3-state Potts model on the stuffed honeycomb lattice, with J₁, J₁′ and J₂′

The infinite stuffed honeycomb lattice consists of the integer points (x, y), of type A where x − y is divisible by 3 and B elsewhere, with metric R² = x² + xy + y². Each site has one of 3 colours s, and H = Σ J δ(sᵢ, sⱼ), counting each pair once, with couplings labelled by symmetry class.

class | R² | example | pairs per site
1 | 1 | (0,0) to (1,0), A–B | 2
1′ | 1 | (1,0) to (0,1), B–B | 1
2′ | 3 | (0,0) to (1,1), A–A | 1

Bound the ground-state energy per site, E₀, for (J₁, J₁′, J₂′) = (−12, 7, 6), (−2, 2, 1), (4, 1, 2) and (2, 1, 2).

With spatial averages P = ⟨δ(sᵢ, sⱼ)⟩, the energy per site is E = 2J₁P₁ + J₁′P₁′ + J₂′P₂′. An inequality that holds in every state of a small cluster can be averaged over all the cluster's symmetry images. That makes it a linear constraint on these moments in any configuration, periodic or not. Below, a, b, c, … are the values on a cluster's sites, in order, and brackets give the classes of their pairs. Each step adds a constraint that the last optimum violates, and minimizes E again. The steps were picked from a wider search, with the final certificate known.

For (−12, 7, 6), E = −24P₁ + 7P₁′ + 6P₂′. Term by term, E ≥ −24 at the moments (P₁, P₁′, P₂′) = (1, 0, 0).
On the equilateral triangle a (0,0), b (1,0), c (0,1) [ab, ac in class 1; bc in 1′], weights −1, 1, 1 give ⟨Σ N²⟩ = 3 − 4P₁ + 2P₁′ ≥ 1, or L₁ = 1 − 2P₁ + P₁′ ≥ 0. Here N is the total weight of the sites of one colour, and 3 integers with a given sum have the least Σ N² when as equal as possible. It was −1 at the last optimum; now linear programming gives E ≥ −17 at (1, 1, 0).
On the triangle a (0,0), b (1,0), c (1,1) [ab, bc in 1; ac in 2′], weights 1, −1, 1 give ⟨Σ N²⟩ = 3 − 4P₁ + 2P₂′ ≥ 1, or L₂ = 1 − 2P₁ + P₂′ ≥ 0. It was −1; now E ≥ −12 at (1/2, 0, 0).
On the centred triangle a (2,−1), b (0,0), c (1,0), d (1,1) [ac, bc, cd in 1; ab, ad, bd in 2′], weights 1, 1, −1, 1 give ⟨Σ N²⟩ = 4 − 6P₁ + 6P₂′ ≥ 1+1, or L₃ = 1 − 3P₁ + 3P₂′ ≥ 0. It was −1/2; now E ≥ −35/3 at (2/3, 1/3, 1/3).
The certificate is E + 35/3 = 7L₁ + 4L₂ + (2/3)L₃, in which no term is negative. From above, a search of periodic cells suggests colour 1 where x − y ≡ 0, 1, 5 mod 6; otherwise colour 2 (6-site cell). Per cell 8 of 12, 2 of 6 and 2 of 6 pairs are alike, which matches the optimum, so E₀ = −35/3.
Relative to the ordering energy (a uniformly random configuration’s energy minus this one’s), −11/3 + 35/3 = 8, the gap went 154%, 67%, 4.2%, 0, and dropping one constraint reopens it to 79% (L₁), 17% (L₂) or 4.2% (L₃). For general couplings the multipliers are J₁′ on L₁, −2J₁ − 2J₁′ − J₂′ on L₂ and (2J₁ + 2J₁′ + 2J₂′)/3 on L₃. Varying J₂′ alone, the proof holds for 5 ≤ J₂′ ≤ 10. Below 5 the structure is beaten by colour 1 everywhere, with moments (1, 1, 1).

For (−2, 2, 1), E = −4P₁ + 2P₁′ + P₂′. With L₁ to L₃, E ≥ −11/6 at (1/2, 0, 1/6).
On a (2,−1), b (0,0), c (1,0), d (0,1), e (1,1), with [ab] for δ(a, b), add these lines, whose means follow the arrows:
  −([bd] + [de]) − 2([ac] + [bc] + [ce]) → −8P₁
  2[cd] → 2P₁′
  2([ab] + [ae]) + [be] → 5P₂′
Over 3⁵ states the least sum is −3, so L₄ = 3 − 8P₁ + 2P₁′ + 5P₂′ ≥ 0. It was −1/6; now E ≥ −9/5 at (1/2, 0, 1/5).
On the centred hexagon a (1,−1), b (2,−1), c (0,0), d (1,0), e (2,0), f (0,1), g (1,1), add:
  −([ab] + [ac] + [be] + [cf] + [eg] + [fg]) − 2([bd] + [cd] + [dg]) → −12P₁
  2([ad] + [de] + [df]) → 6P₁′
  [bc] + [bg] + [cg] → 3P₂′
Over 3⁷ states the least sum is −5, so L₅ = 5 − 12P₁ + 6P₁′ + 3P₂′ ≥ 0. It was −2/5; now E ≥ −5/3 at (2/3, 1/3, 1/3).
The certificate is E + 5/3 = (1/3)L₅. Take colour 1 where x − y ≡ 0, 1, 4 mod 6; otherwise colour 2 (6-site cell). Per cell 6 of 12, 0 of 6 and 2 of 6 pairs are alike, and the moments are (1/2, 0, 1/3), so E₀ = −5/3.
Relative to the ordering energy, −1/3 + 5/3 = 4/3, the gap went 13%, 10%, 0, and dropping one constraint reopens it to 10% (L₅). The simpler choice of colour 1 everywhere has moments (1, 1, 1), so the certificate's nonzero term is L₅ = 2, and it lies (1/3)·2 = 2/3 above the lower bound.

For (4, 1, 2), E = 8P₁ + P₁′ + 2P₂′. With L₁ to L₅, E ≥ 0 at (0, 0, 0).
On the rhombus a (0,0), b (1,0), c (0,1), d (1,1) [ab, ac, bd, cd in 1; bc in 1′; ad in 2′], unit weights give ⟨Σ N²⟩ = 4 + 8P₁ + 2P₁′ + 2P₂′ ≥ 4+1+1, or L₆ = −1 + 4P₁ + P₁′ + P₂′ ≥ 0. It was −1; now E ≥ 1 at (0, 1, 0).
On the sites of L₃, unit weights give ⟨Σ N²⟩ = 4 + 6P₁ + 6P₂′ ≥ 4+1+1, or L₇ = −1 + 3P₁ + 3P₂′ ≥ 0. It was −1; now E ≥ 4/3 at (0, 2/3, 1/3).
The certificate is E − 4/3 = L₆ + (1/3)L₇ + 3P₁. Take colour 1 where x − y ≡ 0, 4, 5 mod 9; colour 2 for 3, 7, 8; otherwise colour 3 (9-site cell). Per cell 0 of 18, 6 of 9 and 3 of 9 pairs are alike, which matches the optimum, so E₀ = 4/3.
Relative to the ordering energy, 11/3 − 4/3 = 7/3, the gap went 57%, 14%, 0, and dropping one constraint reopens it to 29% (L₆) or 14% (L₇). As P₁′ = 2/3 + L₆ − (1/3)L₇ − 3P₁, any configuration within ε of E₀ has 2/3 − ε ≤ P₁′ ≤ 2/3 + ε.

For (2, 1, 2), E = 4P₁ + P₁′ + 2P₂′. With L₁ to L₇, E ≥ 10/9 at (2/9, 0, 1/9).
The certificate is E − 10/9 = (2/3)L₆ + (4/9)L₇ + (1/3)P₁′. Take colour 1 where 2x − 5y ≡ 0, 2, 6, 10, 14, 18, 22 mod 24; colour 2 for 5, 8, 9, 11, 15, 19, 20, 23; otherwise colour 3 (24-site cell). Per cell 10 of 48, 0 of 24 and 4 of 24 pairs are alike, and the moments are (5/24, 0, 1/6), so 10/9 ≤ E₀ ≤ 7/6. The gap, (4/9)·(1/8) = 1/18, comes from L₇ = 1/8. The search did not close it.
Relative to the ordering energy, 7/3 − 7/6 = 7/6, the gap is 4.8%, and dropping one constraint widens it to 43% (L₆) or 14% (L₇). The simpler choice of colour 1 where x − y ≡ 0, 2 mod 6; colour 2 for 3, 5; otherwise colour 3 (6-site cell) has moments (1/6, 0, 1/3), so the certificate's nonzero term is L₇ = 1/2, and it lies (4/9)·(1/2) = 2/9 above the lower bound.

The searches whose results were kept took 0.3 s.